Weighted clusters for the spin-1/2 ring-exchange model on the stacked J₁–J₂ honeycomb lattice, J = (1, 1, 1), K = 0.05

Spins 1/2 sit on the infinite stacked J₁–J₂ honeycomb lattice (identical layers directly above each other). Its 3D cell has two sites (A1, A2), and A2(−1,0,0) is A2 shifted by (−1,0,0) cells. Each cell's eleven bonds form three symmetry classes:
class 1, J₁ = 1: A1–A2, A1–A2(−1,0,0), A1–A2(0,−1,0) (in a layer, making sheets)
class 2, J₂ = 1: A1–A1(1,0,0), A1–A1(0,1,0), A1–A1(1,−1,0), A2–A2(1,0,0), A2–A2(0,1,0), A2–A2(1,−1,0) (in a layer, making sheets)
class 3, J₃ = 1: A1–A1(0,0,1), A2–A2(0,0,1) (between layers, making chains)
H = Σ J Sᵢ·Sⱼ + K Σ R counts each bond once, with K = 0.05 and ħ = 1. Each cell has a term R on the rings A1–A1(0,1,0)–A2(−1,1,0)–A2(−1,0,0), A1–A1(1,−1,0)–A2(1,−1,0)–A2 and A1–A1(1,0,0)–A2(1,−1,0)–A2(0,−1,0). It is the cyclic permutation of the four spins plus its inverse. Bound the ground-state energy per site, e.

Bounds are rounded outwards (lower ones down, upper ones up). Unless stated otherwise, gaps and percentages come from the printed numbers.

Let c₁, c₂, c₃ be the means of ⟨S·S⟩ over each class and r that of ⟨R⟩ over the rings. Then e = 1.5 c₁ + 3c₂ + c₃ + 0.075 r. One bond has S·S = −3/4, 1/4 at total spin 0, 1, with levels −0.75, 0.25. R lies between −2 and 2. Term by term, e ≥ −(11/2) × 0.75 − (3/2) × 0.1 = −4.2750.

Any state bounds e from above. These repeat a unit along the given cell vectors, perhaps with commuting or disjoint gates on top, so that interval arithmetic can evaluate them on the infinite lattice.
optimized unit | repeated by | e ≤
eight unentangled spins | (1,0,1) (1,0,−1) (1,−2,0) | −0.625 + 10⁻⁶
one 16-site cluster | (2,−2,0) (1,1,0) (0,0,2) | −0.7403
one 16-site cluster joined by four 4-site gates | (2,−2,0) (1,1,0) (0,0,2) | −0.7796

For Anderson's cluster bound, spread one cell's total couplings, 3 for c₁, 6 for c₂, 2 for c₃ and 0.15 for r, over the matching terms in a cluster, to make an operator W. Averaged over its symmetry copies, ⟨W⟩ = 2e in the ground state, so e ≥ λ/2 for its lowest eigenvalue λ. The weights can be tuned, and other terms added with weights that cancel over equivalent places, since neither changes that average. These are five of 31 clusters tried with tuned weights, each the best trade-off of bound and simplicity in its size range, except III, picked as a weaker contrast:
I, a triangle with six of its 20 neighbours: A1, A2, A1(1,0,0), A1(0,1,0), A1(1,−1,0), A2(0,−1,0), A2(1,−1,0), A2(0,0,1), A2(0,0,−1)
II, a triangle with eight of its 20 neighbours: A1, A2, A1(1,0,0), A1(0,1,0), A1(1,−1,0), A2(0,−1,0), A2(1,−1,0), A2(1,0,0), A2(−1,0,0), A2(0,0,1), A2(0,0,−1)
III, a class-2 triangle with nine of its 21 neighbours: A1, A1(1,0,0), A1(1,−1,0), A2, A2(0,−1,0), A2(1,−1,0), A1(0,0,1), A1(0,0,−1), A1(1,0,1), A1(1,0,−1), A1(1,−1,1), A1(1,−1,−1)
IV, A1 with its eleven neighbours and one further site: A1, A2, A2(−1,0,0), A2(0,−1,0), A1(−1,0,0), A1(0,−1,0), A2(−1,−1,0), A1(1,−1,0), A1(−1,1,0), A1(1,0,0), A1(0,1,0), A1(0,0,1), A1(0,0,−1)
V, A1 with its eleven neighbours and three further sites: A1, A1(0,0,1), A1(0,0,−1), A2, A2(−1,0,0), A2(0,−1,0), A2(1,−1,0), A2(−1,1,0), A2(−1,−1,0), A1(1,0,0), A1(−1,0,0), A1(0,1,0), A1(0,−1,0), A1(1,−1,0), A1(−1,1,0)

The table has certified lower bounds on e, with the number of free weights in brackets. The gap is from a row's best bound to the best trial state's energy, relative to 0.7984, that state's depth below the infinite-temperature energy 0.01875.
cluster | sites | bonds by class | equal weights | tuned weights | added pair terms | added four-site terms | gap | seconds
I | 9 | 7+8+2 | −1.5205 | −1.2240 (8) | −1.2237 (10) | −1.1808 (36) | 50% | 0.5
II | 11 | 9+12+2 | −1.3798 | −1.1134 (11) | −1.0953 (18) | −1.0443 (162) | 33% | 10
III | 12 | 6+12+6 | −1.3991 | −1.3697 (2) | none free | −1.3694 (8) | 74% | 0.4
IV | 13 | 11+17+2 | −1.3496 | −1.0479 (16) | −1.0321 (29) | not run | 32% | 3
V | 15 | 15+21+2 | −1.3008 | −1.0295 (7) | −1.0142 (11) | not run | 29% | 22
On V, tuned weights close 52% of the gap from −1.3008 and added pair terms 2.9%. The 11 sites of II beat the 12 of III by 0.3251.

Number the sites of V from 1 to 15. Each row's terms share its weight evenly.
for | terms | equal weight | mean in a ground state of that W | tuned weight
c₁ | 1–4, 1–5, 1–6 | 0.6 | −0.098 | 1.85
c₁ | 4–10, 4–12, 5–11, 5–15, 6–13, 6–14 | 1.2 | −0.100 | 1.21
c₁ | 7–10, 7–14, 8–12, 8–15, 9–11, 9–13 | 1.2 | −0.053 | −0.06
c₂ | 1–10, 1–11, 1–12, 1–13, 1–14, 1–15 | 12/7 | −0.013 | 4.07
c₂ | 4–5, 4–6, 5–6 | 6/7 | 0.083 | 0.62
c₂ | 4–7, 4–8, 5–8, 5–9, 6–7, 6–9 | 12/7 | −0.390 | 0.19
c₂ | 10–12, 11–15, 13–14 | 6/7 | −0.283 | 0.66
c₂ | 10–14, 11–13, 12–15 | 6/7 | −0.525 | 0.46
c₃ | 1–2, 1–3 | 2 | −0.485 | 2
r | 1–10–7–6, 1–12–8–5, 1–14–7–4, 11–1–6–9, 13–1–5–9, 15–1–4–8 | 0.1 | −0.299 | 0.17
r | 11–13–6–5, 14–10–4–6, 15–12–4–5 | 0.05 | −0.948 | −0.02
Equal weights let c₂ be −0.525 on 10–14 but 0.083 on the equivalent 4–5. Tuning gives these two terms the weights 0.15 and 0.21, and both means become −0.151 in a mixture of the tuned W's lowest states. For total Sᶻ = 1/2, 3/2, 5/2, 7/2, 9/2, W's lowest levels are −2.0595, −2.0595, −2.0595, −2.0531, −1.9915, and no other sector goes below the least of them. With these rounded weights, interval Cholesky factorization proves W ≥ −2.0595, so e ≥ −1.0298. The table's −1.0295 comes from a separate certificate, with the weights tuned to seven decimals.

That optimum still tells apart operators that the lattice makes equivalent. Added terms equalize the sets (a), (b) and (c) in turn, each the best of up to four tried, using three of the four further free weights.
set | added terms | mean just before its turn | weight
(a) | S·S on 1–7, 1–8, 1–9 | 0.091 | −0.676
(a) | S·S on 4–14, 4–15, 5–12, 5–13, 6–10, 6–11 | 0.132 | 0.676
(b) | S·S on 4–11, 4–13, 5–10, 5–14, 6–12, 6–15 | 0.081 | 0.43
(b) | S·S on 7–12, 7–13, 8–10, 8–11, 9–14, 9–15 | −0.021 | −0.43
(c) | S·S on 4–9, 5–7, 6–8 | 0.071 | −0.119
(c) | S·S on 10–13, 10–15, 11–12, 11–14, 12–14, 13–15 | 0.133 | 0.119
The eleven earlier weights are now 2.197, 1.085, −0.282, 4.431, 0.578, −0.104, 0.581, 0.514, 2, 0.165, −0.015. With this rounding, W ≥ −2.0300, so e ≥ −1.0150, a gain of 0.0148. With unrounded weights, the three steps bring 11%, 78% and 11% of the gain. The table's −1.0142 comes from a separate certificate, with all eleven free weights tuned to seven decimals.

The best lower bound is the table's entry for V with added pair terms, whose certificate isn't printed. So −1.0142 ≤ e ≤ −0.7796, which is 0.1546 to 0.3892 below the unentangled state's −0.625. Diagonalizing 18 sites with periods (2,−1,−1) (1,0,2) (1,−2,1) gives an uncertified −0.6209, which the upper bound rules out for the infinite lattice.
uncertified mean | optimum of cluster V | best trial state | difference × coefficient in e
c₁ | −0.1156 | −0.1161 | −0.0008
c₂ | −0.1503 | −0.1127 | 0.1128
c₃ | −0.3606 | −0.2551 | 0.1055
r | −0.3901 | −0.1635 | 0.0170
The last column adds up to 0.2345, which differs from cluster V's gap of 0.2346 owing to rounding.

Retuning cluster IV, without added terms, at other values of K gives these bounds, beside its uncertified means:
K | e ≥ | c₁ | c₂ | c₃ | r
−0.55 | −1.9839 | −0.12 | −0.13 | −0.29 | 1.35
−0.35 | −1.5833 | −0.12 | −0.14 | −0.29 | 1.32
−0.15 | −1.2006 | −0.12 | −0.15 | −0.32 | 1.17
0.25 | −1.3181 | −0.13 | −0.14 | −0.32 | −1.00
0.45 | −1.6314 | −0.13 | −0.13 | −0.30 | −1.08
0.85 | −2.3060 | −0.13 | −0.12 | −0.27 | −1.16
Used as a trial state at another K, the original ground state has energy e + (1.5 r)(K − 0.05), which can't be below that row's bound. Since e ≤ −0.7796, K = 0.85 gives r ≥ (−2.3060 + 0.7796)/1.2 ≥ −1.272 and K = −0.55 gives r ≤ (−1.9839 + 0.7796)/(−0.9) ≤ 1.339.